The anatomy of a DQG certificate for HPCl⁺, (10e, 8o)

The model geometry is Cs, with these bond lengths in Å: P–Cl 1.95; P–H 1.44. Angle: H–P–Cl 97°. H is the Coulomb Hamiltonian of 10 electrons in the 8 natural orbitals of a ¹A′ CASSCF/cc-pVDZ solution, with 11 inner orbitals (9 a′, 2 a″) kept full. This finite model is defined by its integrals in double precision, and its lower bounds say nothing about the continuum.

Orbitals (Cs labels; main atomic weights):
1 (a′): Cl 3p
2 (a′): σ(P–Cl, P–H); P 3s 60%, H 1s 19%
3 (a′): σ(P–Cl, P–H); P 3p 39%, Cl 3p 29%, H 1s 23%
4 (a′): σ(P–Cl); P 3p 49%, Cl 3p 33%
5 (a″): π(P–Cl); Cl 3p 81%, P 3p 18%
6 (a″): π*(P–Cl); P 3p 77%, Cl 3p 18%
7 (a′): σ*(P–Cl); P 3p 54%, Cl 3p 27%
8 (a′): σ*(P–H); H 1s 47%, P 3p 35%

The determinant Φ with occupations |22222000⟩ lies at −800.4855 hartree. E is H's lowest singlet eigenvalue, in millihartree (mEh) from there, and −E will be called the correlation energy. Which spin and symmetry blocks of the D, Q and G conditions carry the lower bound, and which squares hold its slack?

Energy bounds are rounded outwards (lower ones down, upper ones up). The gaps and percentages that follow come from the printed numbers, except the channels' shares in Φ and Ψ, which are rounded to add up to 100%.

⟨H⟩ is linear in the one- and two-electron density matrices (the moments), so its minimum under conditions that every state obeys is a lower bound, here certified in interval arithmetic. The minimizing moments are called the optimum. With annihilators a, occupations n = a†a and their total N, ⟨B†B⟩ ≥ 0 for any linear combination B of monomials aa (D), a†a† (Q) or a†a (G). For aaa (T1) or a†aa (T2), the three-electron terms cancel in ⟨B†B + BB†⟩ ≥ 0. T2′ is ⟨B†B + CC†⟩ ≥ 0, where C is of type a†aa and B adds single annihilators to it. The moments are spin-invariant, and obey the sum rules ⟨X(N − 10)⟩ = ⟨XS_z⟩ = 0 for X = 1 or a†a. So the 10 electrons form 15 singlet and 30 triplet pairs, and the 6 holes 6 and 9. The singlet operators are P(p,q) = (a_p↑a_q↓ + a_q↑a_p↓)/√2, P(p,p) = a_p↑a_p↓ and C(p,q) = (a†_p↑a_q↑ + a†_p↓a_q↓)/√2, and the triplets are represented by R(p,q) = a_p↑a_q↑ and M(p,q) = a†_p↑a_q↓. Each condition thus splits into a singlet and a triplet channel, which are matrices with a row for each operator.

Full CI (616 ¹A′ functions) gives a state Ψ with the leading weights |22222000⟩ 0.940, |22220200⟩ 0.011, |22211110⟩ 0.0092, |22121110⟩ 0.0048, |22022002⟩ 0.0044, |22202020⟩ 0.0037 and occupations 1.997, 1.984, 1.971, 1.967, 1.958, 0.060, 0.036, 0.029. Ψ proves E ≤ −67.441 and is numerically exact, so a lower bound's gap to that is its own slack. DQG gives E ≥ −76.89 in 0.8 s, a gap of 9.449 mEh, or 14% of the correlation energy.

The multipliers found write H − L = Σ w B†B, with L the bound and w ≥ 0 in mEh, up to the sum rules and the spin average. So in Φ the squares add up to −L = 76.89 mEh. These are the largest, with the leading terms of each normalized B (all such details are uncertified).
block | terms of B that annihilate Φ | its other terms | w | ⟨B†B⟩ in Φ | product
G singlet A′ | 0.50 C(4,7) − 0.39 C(5,6) − 0.37 C(3,7) + … | −0.21 C(2,2) + 0.19 C(1,1) + 0.14 C(5,5) − 0.13 C(6,5) − 0.11 C(3,3) + … | 911 | 0.032 | 29.2
Q singlet A′ | 0.62 P†(2,2) + 0.49 P†(2,4) + 0.32 P†(2,3) + … | 0.10 P†(6,6) + 0.07 P†(7,7) + 0.04 P†(8,8) + 0.03 P†(7,8) | 654 | 0.018 | 11.8
G singlet A′ | 0.48 C(3,8) + 0.38 C(2,3) − 0.36 C(8,8) + … | 0.11 C(4,4) − 0.09 C(3,3) − 0.08 C(2,2) + 0.06 C(8,3) + 0.06 C(5,5) + … | 561 | 0.013 | 7.29
G triplet A′ | 0.42 M(3,8) − 0.39 M(2,2) − 0.38 M(2,8) + … | −0.06 M(8,3) + 0.04 M(8,2) − 0.03 M(8,4) − 0.03 M(7,3) − 0.02 M(6,5) + … | 644 | 0.0067 | 4.31
That is 68% of the sum.

In Ψ they add up to the gap, and the bound would be exact if every B annihilated Ψ. These are the largest there.
block | terms of B that annihilate Φ | its other terms | w | ⟨B†B⟩ in Ψ | product
G singlet A′ | 0.50 C(4,7) − 0.39 C(5,6) − 0.37 C(3,7) + … | −0.21 C(2,2) + 0.19 C(1,1) + 0.14 C(5,5) − 0.13 C(6,5) − 0.11 C(3,3) + … | 911 | 0.0011 | 1.00
G singlet A′ | 0.48 C(3,8) + 0.38 C(2,3) − 0.36 C(8,8) + … | 0.11 C(4,4) − 0.09 C(3,3) − 0.08 C(2,2) + 0.06 C(8,3) + 0.06 C(5,5) + … | 561 | 0.0011 | 0.617
Q singlet A′ | 0.62 P†(2,2) + 0.49 P†(2,4) + 0.32 P†(2,3) + … | 0.10 P†(6,6) + 0.07 P†(7,7) + 0.04 P†(8,8) + 0.03 P†(7,8) | 654 | 0.00091 | 0.595
G singlet A′ | 0.68 C(2,7) − 0.42 C(3,8) − 0.36 C(7,8) + … | 0.07 C(1,1) − 0.07 C(3,3) + 0.04 C(7,2) − 0.03 C(8,3) − 0.02 C(8,1) + … | 158 | 0.0036 | 0.569
That is 29% of the sum.

Each channel's share of those two sums, over all its squares before rounding, and the bound without it:
channel | rows | in Φ | in Ψ | E ≥ without it | factor on the gap
D singlet | 36 | 7% | 4% | −78.52 | ×1.17
D triplet | 28 | < 1% | < 1% | −76.89 | ×1.00
Q singlet | 36 | 25% | 18% | −93.2 | ×2.73
Q triplet | 28 | 2% | 13% | −80.45 | ×1.38
G singlet | 64 | 53% | 45% | −222.6 | ×16.4
G triplet | 64 | 13% | 20% | −85.01 | ×1.86

Without the G singlet, the optimum violates G, for example on orbitals 4 [σ(P–Cl)], 5 [π(P–Cl)], 6 [π*(P–Cl)] and 7 [σ*(P–Cl)]. Take B₁ = a†₆↑a₅↑, B₂ = a†₄↑a₇↑ and B₃ = a†₄↓a₇↓.
rounded mean of | Ψ | optimum
B₁†B₁ = n₅↑(1−n₆↑) = n₅↑ − n₅↑n₆↑ | 0.970 | 0.848
B₂†B₂ = (1−n₄↑)n₇↑ = n₇↑ − n₄↑n₇↑ | 0.010 | 0.059
B₃†B₃ = (1−n₄↓)n₇↓ = n₇↓ − n₄↓n₇↓ | 0.010 | 0.059
B₁†B₂ = a†₅↑a₆↑a†₄↑a₇↑ = −a†₄↑a†₅↑a₇↑a₆↑ | 0.046 | 0.217
B₁†B₃ = a†₅↑a₆↑a†₄↓a₇↓ = −a†₄↓a†₅↑a₇↓a₆↑ | 0.049 | 0.210
B₂†B₃ = a†₇↑a₄↑a†₄↓a₇↓ = −a†₄↓a†₇↑a₇↓a₄↑ | 0.005 | 0.000
For B = B₁ − 2B₂ − 2B₃, the last column gives ⟨B†B⟩ = 0.848 + 4×0.059 + 4×0.059 − 4×0.217 − 4×0.210 + 8×0.000 = −0.388, against 0.710 in Ψ.

Without the Q singlet, the optimum violates Q, for example on orbitals 5 [π(P–Cl)] and 6 [π*(P–Cl)]. Take B₁ = a†₆↑a†₆↓ and B₂ = a†₅↑a†₅↓.
rounded mean of | Ψ | optimum
B₁†B₁ = (1−n₆↑)(1−n₆↓) = 1 − n₆↑ − n₆↓ + n₆↑n₆↓ | 0.962 | 0.928
B₂†B₂ = (1−n₅↑)(1−n₅↓) = 1 − n₅↑ − n₅↓ + n₅↑n₅↓ | 0.013 | −0.001
B₁†B₂ = a₆↓a₆↑a†₅↑a†₅↓ = a†₅↑a†₅↓a₆↓a₆↑ | −0.104 | −0.139
The last column's −0.001 for B₂ is already impossible, and the cross term makes it worse. For B = B₁ + 5B₂, ⟨B†B⟩ = 0.928 − 25×0.001 − 10×0.139 = −0.487, against 0.247 in Ψ.

Without the G triplet, the optimum violates G, for example on orbital 8 [σ*(P–H)]. For B = a†₈↑a₈↓, B†B = (1−n₈↑)n₈↓ = n₈↓ − n₈↑n₈↓ has the mean 0.003 in Ψ, but −0.004 in that optimum.

Without the Q triplet, the optimum violates Q, for example on orbitals 1 [Cl 3p] and 5 [π(P–Cl)]. For B = a†₁↑a†₅↑, B†B = (1−n₁↑)(1−n₅↑) = 1 − n₁↑ − n₅↑ + n₁↑n₅↑ has the rounded mean 0.000 in Ψ, but −0.004 in that optimum.

Dropping a single symmetry block of G gives these lower bounds, and factors on the gap.
symmetry | rows | singlet | triplet
A′ | 40 | −221.8 (×16.3) | −84.88 (×1.85)
A″ | 24 | −78.13 (×1.13) | −76.99 (×1.01)

Adding three-index channels to DQG, one at a time:
added | rows | E ≥ | gap closed | seconds
T1 doublet | 168 | −72.73 | 44% | 1.5
T1 quartet | 56 | −75.69 | 13% | 1
T2′ doublet | 520 | −67.748 | 97% | 8.2
T2′ quartet | 224 | −70.87 | 64% | 1.6
all four | 968 | −67.748 | 97% | 11